A one-dimensional cluster ABCD with contact forces

The real line holds one particle A of mass 1, one particle B of mass 1, one particle C of mass 2 and one particle D of mass 1. H = Σpᵢ²/2mᵢ + Σgᵢⱼδ(xᵢ − xⱼ) over six pairs (ħ = 1), where g(AB) = −2, g(AC) = 0, g(AD) = 1, g(BC) = −2, g(BD) = −4 and g(CD) = −1. Is ABCD stable, and where is the bottom E of its spectrum?

Decimal bounds, including those on the margin of stability, are rounded outwards (lower ones down, upper ones up). Percentages come from the printed bounds.

A pair of reduced mass μ has the cusp exp(−κ|x|), with κ = −μg: κ(AB) = 2 × 1/2 = 1, κ(AC) = 0 × 2/3 = 0, κ(AD) = −1 × 1/2 = −1/2, κ(BC) = 2 × 2/3 = 4/3, κ(BD) = 4 × 1/2 = 2 and κ(CD) = 1 × 2/3 = 2/3. So AB is bound at −½ × 1 × 2 = −1, BC is bound at −½ × 4/3 × 2 = −4/3, BD is bound at −½ × 2 × 4 = −4 and CD is bound at −½ × 2/3 × 1 = −1/3.

Hall–Post: the internal kinetic energy is the sum of the pairs' relative ones with weights (mᵢ + mⱼ)/5, and each weight divides that pair's energy. Dropping the AD repulsion leaves E ≥ −1/(2/5) − (4/3)/(3/5) − 4/(2/5) − (1/3)/(3/5) = −275/18 ≥ −15.2778.

Barta: E is at least the least Hψ/ψ of any positive ψ. The product ψ of the six cusps cancels every δ, and decays in each gap at the rate a = Σκ of the pairs spanning it. With vᵢ = −∂ᵢ ln ψ/mᵢ, the twelve orderings up to reflection have
ordering | a | v | Hψ/ψ = −Σ½mv² | probability
ABCD | 1/2, 17/6, 13/6 | −1/2, −7/3, 1/3, 13/6 | −191/36 | 0.1679
ABDC | 1/2, 17/6, 2 | −1/2, −7/3, 5/6, 1 | −151/36 | 0.1819
ACBD | 1/2, 5/2, 13/6 | −1/2, −1, 1/3, 13/6 | −127/36 | 0.1903
ACDB | 1/2, 5/2, 13/3 | −1/2, −1, −11/6, 13/3 | −439/36 | 0.0952
ADBC | 1/2, 11/3, 2 | −1/2, −19/6, 5/3, 1 | −271/36 | 0.1406
ADCB | 1/2, 11/3, 13/3 | −1/2, −19/6, −1/3, 13/3 | −527/36 | 0.0649
BACD | 13/3, 17/6, 13/6 | −13/3, 3/2, 1/3, 13/6 | −467/36 | 0.0194
BADC | 13/3, 17/6, 2 | −13/3, 3/2, 5/6, 1 | −427/36 | 0.0210
BCAD | 13/3, 11/3, 13/6 | −13/3, 1/3, 3/2, 13/6 | −467/36 | 0.0150
BDAC | 13/3, 5/2, 2 | −13/3, 11/6, 1/2, 1 | −439/36 | 0.0238
CABD | 2, 5/2, 13/6 | −1, −1/2, 1/3, 13/6 | −127/36 | 0.0476
CBAD | 2, 11/3, 13/6 | −1, −5/3, 3/2, 13/6 | −211/36 | 0.0324
The least value, in ADCB, proves E ≥ −527/36 ≥ −14.6389. The probabilities go as 1/Πa, and averaging with their unrounded values gives E ≤ −32243/4716 ≤ −6.8369.

The v need not be a gradient. Squaring ∂ᵢ + mᵢvᵢ proves E ≥ −max Σ½mv² whenever the separation speeds of two neighbours, before and after their exchange, add up to at least −2g: 4 for AB, 0 for AC, −2 for AD, 4 for BC, 8 for BD and 2 for CD. The optimum rounds to this, with v reversed and negated in mirror images.
ordering | v | Σ½mv²
ABCD | −1.56, −2.27, 0.58, 2.66 | 7.66745
ABDC | −1.64, −2.59, 1.46, 1.38 | 7.66905
ACBD | −0.87, −1.23, −0.08, 3.4 | 7.67455
ACDB | −0.6, −0.94, −1.03, 3.49 | 7.6841
ADBC | −0.7, −3.12, 0.83, 1.49 | 7.67675
ADCB | −0.41, −2.3, −0.21, 3.13 | 7.6716
BACD | −3.28, 1.43, 0.13, 1.57 | 7.651
BADC | −3.4, 1.55, 0.25, 0.81 | 7.6686
BCAD | −3.32, 0.21, 1.51, 1.4 | 7.67535
BDAC | −3.48, 1.22, 0.52, 0.86 | 7.6742
CABD | −1.26, −0.9, 0.07, 3.37 | 7.6735
CBAD | −1.58, −1.11, 1.92, 2.34 | 7.69345
In ACBD, for instance, AC has −0.36 + 0.36 = 0 with CABD, CB has 1.15 + 2.85 = 4 with ABCD and BD has 3.48 + 4.52 = 8 with ACDB. Hence E ≥ −7.69345.

For an upper bound, let the rate in a gap depend freely on the two groups that it separates: a = 0.86 for A–BCD, 3.7 for B–ACD, 2.5 for C–ABD, 2.7 for D–ABC, 3.4 for AB–CD, 2.8 for AC–BD and 3.6 for AD–BC.
ordering | probability | v | Σ½mv² | contacts Σga
ABCD | 0.1309 | −0.86, −2.54, 0.35, 2.7 | 7.363 | −1.72 − 6.8 − 2.7 = −11.22
ABDC | 0.1414 | −0.86, −2.54, 0.9, 1.25 | 5.563 | −1.72 − 13.6 − 2.5 = −17.82
ACBD | 0.1589 | −0.86, −0.97, 0.1, 2.7 | 4.961 | −5.6 − 10.8 = −16.4
ACDB | 0.1160 | −0.86, −0.97, −0.9, 3.7 | 8.561 | −2.8 − 14.8 = −17.6
ADBC | 0.1335 | −0.86, −2.74, 1.1, 1.25 | 6.291 | 0.86 − 14.4 − 5 = −18.54
ADCB | 0.0902 | −0.86, −2.74, −0.05, 3.7 | 10.97 | 0.86 − 3.6 − 7.4 = −10.14
BACD | 0.0304 | −3.7, 0.3, 0.35, 2.7 | 10.66 | −7.4 − 2.7 = −10.1
BADC | 0.0329 | −3.7, 0.3, 0.9, 1.25 | 8.858 | −7.4 + 3.4 − 2.5 = −6.5
BCAD | 0.0287 | −3.7, 0.05, 0.9, 2.7 | 10.90 | −7.4 + 2.7 = −4.7
BDAC | 0.0399 | −3.7, 0.9, 0.3, 1.25 | 8.858 | −14.8 + 2.8 = −12
CABD | 0.0547 | −1.25, −0.3, 0.1, 2.7 | 5.258 | −5.6 − 10.8 = −16.4
CBAD | 0.0425 | −1.25, −1.1, 0.9, 2.7 | 6.218 | −5 − 7.2 + 2.7 = −9.5
The unrounded entries give E ≤ −7.2660, and sums of 3, 8 and 24 such functions give −7.2951, −7.3650 and −7.3925 (0.97 s).

Against E ≤ −7.3925, relative gaps are 107% for Hall–Post, 98% for Barta and 3.8% for the unrounded v, whose bound is −7.6734 (20 ms). Dropping the AD repulsion lowers that to −8.325. Uncertified, the optimum's multipliers (and the trial state) give probability 0.133 (0.149) to ACBD, 0.111 (0.133) to ABDC and 0.123 (0.131) to ADBC, the trial state's three likeliest orderings, while ⟨δ⟩ is 1.04 (0.85) for AB, 0.59 (0.66) for AC, 0.47 (0.57) for AD, 1.85 (1.79) for BC, 2.15 (2.15) for BD and 1.43 (1.50) for CD.

The same bound on the fragments gives thresholds of at least −6.9358 for A + BCD, at least −4.6819 for C + ABD, −4 for AC + BD, at least −2.5650 for D + ABC, −4/3 for AB + CD, −4/3 for AD + BC and at least −0.3334 for B + ACD. So ABCD is stable, by at least 0.4567, or about 6.2% of |E|.